Lowest level of a polyomino of 19 squares with free and repulsive walls

· · A B C ·
D E F G H I
J K L M N O
P Q R S · ·

In the union of these 19 unit squares, a particle has the energy ∫|∇ψ|² + ∮αψ², so that ∂ψ/∂n + αψ = 0 on the boundary. Here α = 5 along the left of DJP; and α = 0 (free, or Neumann) on every other wall. Bound the lowest eigenvalue λ, in the continuum. Which shared edges matter most to the lower bound?

Bounds are rounded outwards (lower ones down, upper ones up). Gaps and losses come from the printed bounds.

A constant ψ gives λ ≤ (5×3)/19 = 15/19. Along a straight run of squares, the energy per unit probability is at least the lowest level of an interval with the same length and end coefficients.

direction | runs | length | α at the ends | level ≥
along x | ABC | 3 | 0, 0 | 0
along x | DEFGHI, JKLMNO | 6 | 0, 5 | 0.0641
along x | PQRS | 4 | 0, 5 | 0.1399
along y | AFLR, BGMS | 4 | 0, 0 | 0
along y | CHN, DJP, EKQ | 3 | 0, 0 | 0
along y | IO | 2 | 0, 0 | 0

No square's two runs are cheaper than A's, so slicing gives only λ ≥ 0.

From above, try a piecewise bilinear ψ with these corner values:

 ·  · 14 15 16 17  ·
 1  6 12 15 16 17 18
 1  6 10 14 16 17 18
 1  6 10 13 15 17 18
 1  6 10 13 14  ·  ·

Summed over A to S, ∫|∇ψ|² = (34 + 6 + 6 + 150 + 160 + 88 + 16 + 6 + 6 + 150 + 96 + 76 + 30 + 16 + 6 + 150 + 96 + 54 + 16)/6 = 581/3 and ∫ψ² = (7072 + 8652 + 9804 + 516 + 2680 + 5896 + 8380 + 9804 + 11028 + 516 + 2352 + 5008 + 7584 + 9514 + 11028 + 516 + 2352 + 4788 + 6814)/36 = 28576/9. The integral of ψ² is 3 where α = 5. So λ ≤ 939/14288 ≤ 0.06572.

Hersch's method gives each shared edge its own number p, and adds p∫ψ² over that edge to the energy on one side and −p∫ψ² on the other, which changes nothing in total. Each square then separates into intervals with these Robin coefficients at their ends (α at walls), and λ is at least the lowest square's level. The table gives each interval's two coefficients and its ground state, with rounded constants and coordinates measured within the square, and adds up the exact levels, each rounded down.

square | x ends: ground state | y ends: ground state | level ≥
A | (0, −0.109): cosh(0.336x) | (0.187, 0): cos(0.419(1−y)) | −0.1131 + 0.1759 = 0.0628
B | (0.109, −0.074): cos(0.163x − 0.59) | (0.036, 0): cos(0.189(1−y)) | 0.0266 + 0.0355 = 0.0621
C | (0.074, 0): cos(0.269(1−x)) | (−0.01, 0): cosh(0.100(1−y)) | 0.0722 − 0.0101 = 0.0621
D | (5, −0.821): sin(0.176x + 0.035) | (0.033, 0): cos(0.181(1−y)) | 0.0308 + 0.0326 = 0.0634
E | (0.821, −0.455): sinh(0.0821x + 0.10) | (0.071, 0): cos(0.263(1−y)) | −0.0068 + 0.0693 = 0.0625
F | (0.455, −0.165): cos(0.442x − 0.80) | (0.073, −0.187): cosh(0.364y + 0.20) | 0.1957 − 0.1327 = 0.0630
G | (0.165, −0.101): cos(0.215x − 0.65) | (0.054, −0.036): cos(0.126y − 0.40) | 0.0463 + 0.0159 = 0.0622
H | (0.101, −0.062): cos(0.180x − 0.51) | (0.02, 0.01): cos(0.173y − 0.12) | 0.0323 + 0.0299 = 0.0622
I | (0.062, 0): cos(0.246(1−x)) | (0.002, 0): cos(0.0447(1−y)) | 0.0607 + 0.0019 = 0.0626
J | (5, −0.808): sin(0.251x + 0.050) | (0.034, −0.033): sinh(0.0110y + 0.34) | 0.0632 − 0.0002 = 0.0630
K | (0.808, −0.384): sin(0.316x + 0.37) | (0.037, −0.071): cosh(0.192y + 0.19) | 0.0995 − 0.0371 = 0.0624
L | (0.384, −0.207): cos(0.303x − 0.90) | (0.047, −0.073): cosh(0.172y + 0.28) | 0.0920 − 0.0297 = 0.0623
M | (0.207, −0.162): sin(0.106x + 0.47) | (0.112, −0.054): cos(0.226y − 0.46) | 0.0112 + 0.0509 = 0.0621
N | (0.162, −0.066): cos(0.287x − 0.51) | (0, −0.02): cosh(0.142y) | 0.0826 − 0.0202 = 0.0624
O | (0.066, 0): cos(0.254(1−x)) | (0, −0.002): cosh(0.0447y) | 0.0645 − 0.0021 = 0.0624
P | (5, −0.794): sin(0.313x + 0.062) | (0, −0.034): cosh(0.185y) | 0.0978 − 0.0344 = 0.0634
Q | (0.794, −0.379): sin(0.316x + 0.38) | (0, −0.037): cosh(0.194y) | 0.1001 − 0.0375 = 0.0626
R | (0.379, −0.19): cos(0.332x − 0.85) | (0, −0.047): cosh(0.219y) | 0.1100 − 0.0478 = 0.0622
S | (0.19, 0): cos(0.423(1−x)) | (0, −0.112): cosh(0.341y) | 0.1785 − 0.1164 = 0.0621

Hence λ ≥ 0.0621, set by B, C, M and S. Subdividing tightens this. Each row below uses the optimal p on its grid for the lower bound, and Rayleigh–Ritz with piecewise biquadratic functions for the upper one. Graded parts grow as 1:3:5:… from both ends.

parts per side | numbers p | functions | lower | upper | gap/upper | time
1 | 28 | 97 | 0.0624 | 0.0636 | 1.9% | 10 ms
2 equal | 132 | 345 | 0.06300 | 0.06346 | 0.72% | 20 ms
4 graded | 568 | 1297 | 0.06326 | 0.06340 | 0.22% | 70 ms
8 graded | 2352 | 5025 | 0.063345 | 0.063380 | 0.055% | 0.3 s
16 graded | 9568 | 19777 | 0.0633685 | 0.0633773 | 0.014% | 1.2 s

The undivided squares give 0.0624 with optimal p. Here one edge at a time is held at p = 0, a plain Neumann cut, and the others are re-optimized.

edge | size of its best p | λ ≥ | loss
E–F | 0.46 | 0.0492 | 0.0132
D–E | 0.82 | 0.0498 | 0.0126
P–Q | 0.79 | 0.0515 | 0.0109
Q–R | 0.38 | 0.0542 | 0.0082
J–K | 0.81 | 0.0542 | 0.0082
K–L | 0.38 | 0.0565 | 0.0059
M–N | 0.16 | 0.0576 | 0.0048
A–F | 0.19 | 0.0576 | 0.0048
R–S | 0.19 | 0.0583 | 0.0041
L–M | 0.21 | 0.0592 | 0.0032
F–G | 0.17 | 0.0599 | 0.0025
A–B | 0.11 | 0.0603 | 0.0021
M–S | 0.11 | 0.0605 | 0.0019
G–H | 0.10 | 0.0612 | 0.0012

No other edge costs more than the last row. The largest p, 0.82 at D–E, isn't the most needed: its two squares hold 2.7% of the best trial state, and those of E–F hold 7.2%.